Freezing one spin at a time: a lower bound for 2-pyrone in the Hubbard model

The molecule is C₅H₄O₂, with the SMILES O=C1C=CC=CO1. Its seven heavy atoms, numbered in that order, have one π orbital each, and the seven bonds are 1–2–…–7 and 2–7. The Hamiltonian is H = −t Σ hᵢⱼ + Σ εᵢnᵢ + U Σ nᵢ↑nᵢ↓, where hᵢⱼ = Σσ (c†ᵢσ cⱼσ + h.c.) hops along a bond. Here t = 1 and U = 2, so energies are in units of t. The site energy εᵢ is −1 on oxygen 1, −3 on oxygen 7, and 0 elsewhere.

We bound E₀, the lowest energy of this finite lattice model with eight π electrons, from below using only 7×7 matrices.

Bounds are rounded outwards (lower ones down, upper ones up), unless marked “about”. Gaps and percentages come from the printed numbers.

The Hückel levels are −3.6415, −1.7383, −1.4888, −0.6638, 0.5263, 1.1387 and 1.8673, so eight free electrons close a shell below a gap of 1.1901. Minimizing the one-body part and the interaction separately gives about −13.06. From above, the best determinant found gives −10.035 and a Lanczos vector of spin 0 over 1225 determinants gives E₀ ≤ −10.431, a correlation energy of 0.396.

Every multiplet has a state with four electrons of each spin. Write H = H↑ + H↓, where H↑ has the up spins' one-body terms and half of the interaction. The down electrons don't move in H↑ (a Falicov–Kimball model), so its minimum is found by freezing them on four atoms, raising those by 1, and filling the lowest four levels. H↓ has the same minimum. There are 35 patterns, and all were bounded in interval arithmetic in <0.01 s. These are the lowest eight and the highest two. A bond is cut if just one of its ends holds a frozen electron.

frozen on | equivalent patterns | bonds cut | moving electrons there | energy ≥
{2, 4, 5, 6} | 1 | 5 | 1.44 | −5.9690
{2, 3, 4, 6} | 1 | 5 | 1.46 | −5.9516
{2, 3, 4, 5} | 1 | 3 | 1.52 | −5.8441
{2, 3, 5, 6} | 1 | 5 | 1.57 | −5.8423
{3, 4, 5, 6} | 1 | 2 | 1.63 | −5.7616
{1, 2, 4, 6} | 1 | 6 | 1.64 | −5.7123
{2, 4, 6, 7} | 1 | 5 | 1.67 | −5.6719
{1, 2, 3, 6} | 1 | 4 | 1.78 | −5.5670
{1, 3, 5, 7} | 1 | 7 | 2.21 | −5.0072
{1, 3, 4, 7} | 1 | 5 | 2.43 | −4.9534

With {2, 4, 5, 6} frozen, the filled levels are −3.500, −1.484, −0.893 and −0.092, and the next is 1.358. Before rounding, the filled levels add up to the table's first energy, so E₀ ≥ 2×(−5.9690) = −11.9380. That closes 43% of the distance from −13.06 to the upper bound and leaves 381% of the correlation energy.

Nothing yet makes the frozen and the moving electrons share one density, as the two spins do at Sᶻ = 0 in any multiplet. Adding Σ wᵢ(nᵢ↑ − nᵢ↓) to H↑ and subtracting it from H↓ leaves H unchanged, and keeps the halves mirror images. A moving electron now pays wᵢ and a frozen one −wᵢ. The table gives densities per spin and atom for the pattern above, each rounded on its own, and tuned values of w, with w₁ = 0.

atom | frozen | moving | trial state | w
1 | 0 | 0.91 | 0.72 | 0
2 | 1 | 0.27 | 0.44 | −0.4
3 | 0 | 0.72 | 0.50 | −0.45
4 | 1 | 0.33 | 0.48 | −0.45
5 | 1 | 0.53 | 0.51 | −0.39
6 | 1 | 0.32 | 0.46 | −0.5
7 | 0 | 0.93 | 0.88 | 0.06

lowest patterns now | bonds cut | filled levels' sum ≥ | Σw over the pattern | energy ≥
{1, 2, 5, 7} | 4 | −6.0146 | −0.73 | −5.2846
{1, 2, 3, 5} | 4 | −6.5245 | −1.24 | −5.2845
{1, 2, 4, 6} | 6 | −6.6343 | −1.35 | −5.2843
{1, 3, 5, 7} | 7 | −6.0637 | −0.78 | −5.2837
{2, 4, 6, 7} | 5 | −6.5732 | −1.29 | −5.2832
{1, 2, 4, 7} | 4 | −6.0726 | −0.79 | −5.2826

So E₀ ≥ 2×(−5.2846) = −10.5692, and the gap shrinks by 91%, to 35% of the correlation energy. For other electron numbers N the same steps give:

U | N | a lowest pattern at w = 0 | bonds cut | E₀ ≥ | with tuned w | E₀ ≤ (determinant)
2 | 6 | {2, 3, 6} | 5 | −12.589 | −11.155 | −10.666
2 | 10 | {2, 3, 4, 5, 6} | 3 | −7.851 | −7.000 | −6.574